Building a superpotential for a sum of two powers in two dimensions, one function at a time

In the continuum in two dimensions, H = −∇² + V(r) (ħ = 1, mass ½), with V(r) = r^(2/3) − 15/r^(2/3). Bound the lowest level E with m = 0 and with |m| = 2 by factorizing H. Errors are relative to the kinetic energy.

Bounds are rounded outwards (lower ones down, upper ones up). Errors come from the printed numbers, unless stated otherwise.

For m = 0 and any φ(r), let A = d/dr − 1/(2r) + φ. On reduced radial functions H = A†A + L, where L = V + φ′ + φ/r − φ², so E ≥ inf L (Barta), as A†A ≥ 0. If the solution of Au = 0 has a finite norm and energy, it gives the upper bound ⟨L⟩. Maximizing inf L is a convex problem. Of 29 candidate terms, each step adds the one that does best and can be rounded and proved in interval arithmetic, with near ties going to the shorter formula. A few of the others, picked by rank, are compared with it, using unrounded and uncertified optima. The tables give each step's bounds, L at a few radii, and the time to round and prove the lower bound. Errors are measured from the middle of the node count's interval.

1. Alone, a constant leaves an error of 37%. Using 1/(0.5 + r) instead would make it 2.2 times as large, and using e^(−2r) instead would make it 2.4 times as large. With φ = 5, L = 5/r − 15/r^(2/3) − 25 + r^(2/3) ≥ −44.8, tightest at r ≈ 0.12. Here u = √r exp(−5r).
2. Adding 1/(0.1 + r) removes 89% of the error. That gain would be 90% as large with e^(−10r), 66% with r e^(−4r²) and 1.0% with 1/√r. With φ = 5.5 − 0.278/(0.1 + r), L = 5.5/r − 15/r^(2/3) − 30.25 + r^(2/3) − 0.278/(r(0.1 + r)) + 3.058/(0.1 + r) + 0.200716/(0.1 + r)² ≥ −38.49, tightest at r ≈ 0.042 and 0.21. Here u = √r (0.1 + r)^(0.278) exp(−5.5r).
3. Adding r/(0.0025 + r²) removes 44% of the error. That gain would be 80% as large with r e^(−20r), 30% with 1/(0.05 + r) and 3.6% with 1/√r. With φ = 5.52 − 0.33/(0.1 + r) + 0.0215r/(0.0025 + r²), L = 5.52/r − 15/r^(2/3) − 30.4704 + r^(2/3) − 0.33/(r(0.1 + r)) + 3.6432/(0.1 + r) + 0.043/(0.0025 + r²) − 0.23736r/(0.0025 + r²) + 0.2211/(0.1 + r)² + 0.01419r/((0.1 + r)(0.0025 + r²)) − 0.04346225r²/(0.0025 + r²)² ≥ −38.15, tightest at r ≈ 0.016 and 0.17.

A validated node count gives −37.71600 < E < −37.71599, with a kinetic energy near 19.2.
step | lower | error | upper | error | L(0.01) | L(0.079) | L(0.18) | L(0.35) | L(0.7) | time
1 | −44.8 | 37% | −36.84 | 4.6% | 151.9 | −43.0 | −44.0 | −40.4 | −36.1 | 8 ms
2 | −38.49 | 4.0% | −37.696 | 0.10% | −11.71 | −38.23 | −38.46 | −38.22 | −36.99 | 20 ms
3 | −38.15 | 2.3% | −37.7112 | 0.025% | −34.72 | −38.03 | −38.14 | −37.89 | −36.83 | 60 ms

Refitting without one term multiplies the final unrounded error by 74 (a constant), 8.5 (1/(0.1 + r)) and 1.8 (r/(0.0025 + r²)). At step 3 the dual optimum (uncertified), the lowest-energy distribution that these terms can't rule out, puts probabilities 0.065 and 0.935 at r ≈ 0.0179 and 0.184. Its ⟨r⟩ ≈ 0.173 and ⟨V⟩ ≈ −57.3 compare with the true 0.214 and −56.9.

For |m| = 2, L = V + φ′ + 5φ/r − φ².

1. Alone, a constant leaves an error of 8.2%. Using 1/(5 + r) instead would make it 1.9 times as large, and using e^(−0.2r) instead would make it 2.1 times as large. With φ = 2.2, L = 11/r − 15/r^(2/3) − 4.84 + r^(2/3) ≥ −7.86, tightest at r ≈ 1.1. Here u = r^(5/2) exp(−2.2r).
2. Adding 1/(1 + r) removes 96% of the error. That gain would be 97% as large with e^(−r). With φ = 2.99 − 1.743/(1 + r), L = 14.95/r − 15/r^(2/3) − 8.9401 + r^(2/3) − 8.715/(r(1 + r)) + 10.42314/(1 + r) − 1.295049/(1 + r)² ≥ −7.473, tightest at r ≈ 1.5. Here u = r^(5/2) (1 + r)^(1.743) exp(−2.99r).
3. Adding r/(4 + r²) removes 81% of the error. That gain would be 95% as large with r e^(−0.25r²). With φ = 3.26 − 2.034/(1 + r) − 0.6174r/(4 + r²), L = 16.3/r − 15/r^(2/3) − 10.6276 + r^(2/3) − 10.17/(r(1 + r)) + 13.26168/(1 + r) − 3.7044/(4 + r²) + 4.025448r/(4 + r²) − 2.103156/(1 + r)² − 2.5115832r/((1 + r)(4 + r²)) + 0.85361724r²/(4 + r²)² ≥ −7.4604, tightest at r ≈ 1.1 and 2.0.

A validated node count gives −7.4575182 < E < −7.4575181, with a kinetic energy near 4.91.
step | lower | error | upper | error | L(0.4) | L(0.82) | L(1.3) | L(1.8) | L(3) | time
1 | −7.86 | 8.2% | −7.421 | 0.74% | −4.43 | −7.67 | −7.78 | −7.39 | −6.30 | 8 ms
2 | −7.473 | 0.32% | −7.45736 | 0.0032% | −7.431 | −7.458 | −7.470 | −7.464 | −7.289 | 30 ms
3 | −7.4604 | 0.059% | −7.457496 | 0.00045% | −7.3941 | −7.4603 | −7.4602 | −7.4602 | −7.4444 | 60 ms

At step 3 the dual optimum (uncertified), the lowest-energy distribution that these terms can't rule out, puts probabilities 0.38, 0.17 and 0.45 at r ≈ 0.758, 1.19 and 1.87. Its ⟨r⟩ ≈ 1.33 and ⟨V⟩ ≈ −12.4 compare with the true 1.32 and −12.4.

These factorizations alone put the excitation energy between 30.25 and 30.70.